Moments of a positive wave function for a sextic potential in three dimensions

(a) A particle in three dimensions has H = −∇² + V with V = r⁶/4 + r⁴ − r² (ħ²/2m = 1). E₀ is its lowest energy with angular momentum ℓ = 3. Enclose E₀ by the method of Handy and Bessis, with no trial state.
(b) As in (a), with V = r⁶ + 2r⁴ − r².

Bounds are rounded outwards (lower ones down, upper ones up). Gaps and percentages come from the rounded numbers as printed.

(a) Writing ψ = r³Yf(r), with Y a spherical harmonic, makes f a radial function in 9 dimensions, with ∇²f = f″ + 8f′/r and weight r⁸.

The lowest eigenfunction f is positive, so μₙ = (r²ⁿ e^(−r⁴/8 − r²/2), f) are moments of a positive measure; set μ₀ = 1. Moving H onto the test function gives Eμₙ = (H(r²ⁿ e^(−r⁴/8 − r²/2)), f), which fixes each next moment.

Eμ₀ = 9μ₀ + 7μ₁/2 gives μ₁ = (2E − 18)/7. Now μ₁ ≥ 0, that is E ≥ 9.

Eμ₁ = −18μ₀ + 13μ₁ + 11μ₂/2 gives μ₂ = (4E² − 88E + 720)/77. By Cauchy–Schwarz, μ₀μ₂ − μ₁² ≥ 0, that is −4E² + 44E + 369 ≥ 0. Its real zeros are near −5.57 and 16.5680. It is negative for E ≥ 16.57, so E₀ < 16.57.

Eμ₂ = −44μ₁ + 17μ₂ + 15μ₃/2 gives μ₃ = (8E³ − 312E² + 6368E − 41904)/1155. By Cauchy–Schwarz, μ₁μ₃ − μ₂² ≥ 0, that is −4E⁴ + 132E³ − 43E² − 17622E + 32562 ≥ 0. Its real zeros are near −10.7, 1.89, 14.9035 and 27.0. It is negative on [9, 14.9], so E₀ > 14.9.

So 14.90 ≤ E₀ ≤ 16.57, a gap of 11% of the height above the bottom of the well (15.9). Numerically (uncertified) E₀ ≈ 15.657. On the same scale the lower bounds 9.00 and 14.90 miss it by 42% and 4.8%, and the upper by 5.7%.

(b) The lowest eigenfunction f is positive, so μₙ = (r²ⁿ e^(−r⁴/4 − r²/2), f) are moments of a positive measure; set μ₀ = 1. Moving H onto the test function gives Eμₙ = (H(r²ⁿ e^(−r⁴/4 − r²/2)), f), which fixes each next moment.

Eμ₀ = 9μ₀ + 9μ₁ gives μ₁ = (E − 9)/9. Now μ₁ ≥ 0, that is E ≥ 9.

Eμ₁ = −18μ₀ + 13μ₁ + 13μ₂ gives μ₂ = (E² − 22E + 279)/117. By Cauchy–Schwarz, μ₀μ₂ − μ₁² ≥ 0, that is −2E² + 18E + 729 ≥ 0. Its real zeros are near −15.1 and 24.115. It is negative for E ≥ 24.2, so E₀ < 24.2.

Eμ₂ = −44μ₁ + 17μ₂ + 17μ₃ gives μ₃ = (E³ − 39E² + 1225E − 9891)/1989. By Cauchy–Schwarz, μ₁μ₃ − μ₂² ≥ 0, that is −2E⁴ + 62E³ + 1387E² − 31608E − 83025 ≥ 0. Its real zeros are near −23.6, −2.40, 19.542 and 37.5. It is negative on [9, 19.5], so E₀ > 19.5.

So 19.5 ≤ E₀ ≤ 24.2, a gap of 21% of the height above the bottom of the well (22.0). Numerically (uncertified) E₀ ≈ 21.87. On the same scale the lower bounds 9.0 and 19.5 miss it by 59% and 11%, and the upper by 11%.